The size of the ground state of a soft-core van der Waals well, from energies alone

In the continuum in three dimensions, H = −∇² + V(r) (ħ = 1, mass ½), with V(r) = −4/(1 + r⁶). Without its wavefunction, bound the ground state's kinetic energy ⟨T⟩, ⟨r²⟩, ⟨1/r⟩, the probability P of r < 1.5, and the polarizability α, defined by the second-order shift −½αF² under a potential Fz. Each gap is relative to the middle of its interval.

Bounds are rounded outwards (lower ones down, upper ones up), and the least transition energy Δ is rounded down. Gaps and other percentages come from the printed numbers.

Validated node counts give −0.437679 < E < −0.437678 for the ground state, and find no p level below the threshold 0. So every dipole transition costs at least Δ = 0.437678. The Thomas–Reiche–Kuhn sum Σ(Eₙ − E)|⟨n|z|0⟩|² = 1 then gives ⟨r²⟩ ≤ 3/Δ ≤ 6.8544 and ⟨T⟩ ≥ 3Δ/4 ≥ 0.32825 (Bertlmann–Martin).

For any f, the ground-state energy E(δ) of H + δf is concave in δ, with slope ⟨f⟩ at 0. So ⟨f⟩ lies between (E(δ) − E)/δ and (E − E(−δ))/δ, which need only lower bounds on E(±δ) and the upper bound on E. A numerical wavefunction was used to choose the size of δ, but any δ gives valid bounds.

For f = T, which changes the mass:
δ | E(δ) above | lower | E(−δ) above | upper | gap
0.05 | −0.38063 | 1.14 | −0.49995 | 1.25 | 9.2%
0.01 | −0.425861 | 1.181 | −0.449705 | 1.203 | 1.8%
0.002 | −0.435299 | 1.1895 | −0.440067 | 1.1945 | 0.42%

For f = r², H − δf is unbounded below, which gives no upper bound:
δ | E(δ) above | lower
0.02 | −0.39227 | 2.27
0.004 | −0.427933 | 2.436
0.0008 | −0.435689 | 2.486

For f = 1/r:
δ | E(δ) above | lower | E(−δ) above | upper | gap
0.05 | −0.384999 | 1.053 | −0.491357 | 1.074 | 2.0%
0.01 | −0.427062 | 1.0616 | −0.448336 | 1.0658 | 0.39%
0.002 | −0.435552 | 1.0630 | −0.439807 | 1.0645 | 0.14%

For P, f is 1 inside r = 1.5 and 0 outside:
δ | E(δ) above | lower | E(−δ) above | upper | gap
0.1 | −0.37189 | 0.657 | −0.50594 | 0.683 | 3.9%
0.02 | −0.424313 | 0.6682 | −0.451143 | 0.6733 | 0.76%
0.004 | −0.434998 | 0.6700 | −0.440364 | 0.6715 | 0.22%

From ⟨T⟩ ≤ 1.1945, Heisenberg's inequality gives ⟨r²⟩ ≥ 2.25/⟨T⟩ ≥ 1.8836, and its Coulomb version gives ⟨1/r⟩ ≤ √⟨T⟩ ≤ 1.0930. The first is exact for a Gaussian and the second for an exponential. At the uncertified true values, ⟨T⟩ ≈ 1.1922, ⟨r²⟩ ≈ 2.5015 and ⟨1/r⟩ ≈ 1.0637, these two inequalities miss by 25% and 2.6%, while the sum rule misses ⟨r²⟩ by 174% and ⟨T⟩ by 72%.

Altogether 2.486 ≤ ⟨r²⟩ ≤ 6.8544. Since α = 2Σ|⟨n|z|0⟩|²/(Eₙ − E), Cauchy–Schwarz with the sum rule gives α ≥ ⟨r²⟩²/4.5 ≥ 1.3 (Kirkwood), and replacing each denominator by Δ gives α ≤ 2⟨r²⟩/(3Δ) ≤ 10.5.

The same steps for other parameters, each with its own small δ:
- V = −15/(1 + r⁶) has Δ = 5.4916 and 4.118 ≤ ⟨T⟩ ≤ 4.185, so 0.5376 ≤ ⟨r²⟩ ≤ 0.5463, which miss the uncertified 0.54300 by 0.99% and 0.61%. Concavity gives ⟨r²⟩ ≥ 0.5420, so 0.0652 ≤ α ≤ 0.0664.
- V = −50/(1 + r⁶) has Δ = 9.5303 and 7.147 ≤ ⟨T⟩ ≤ 7.279, so 0.3091 ≤ ⟨r²⟩ ≤ 0.3148, which miss the uncertified 0.31332 by 1.3% and 0.47%. Concavity gives ⟨r²⟩ ≥ 0.3131, so 0.0217 ≤ α ≤ 0.0221.
- V = −200/(1 + r⁶) has Δ = 14.784 and 11.08 ≤ ⟨T⟩ ≤ 11.51, so 0.1954 ≤ ⟨r²⟩ ≤ 0.203, which miss the uncertified 0.20103 by 2.8% and 0.98%. Concavity gives ⟨r²⟩ ≥ 0.2008, so 0.00896 ≤ α ≤ 0.00916.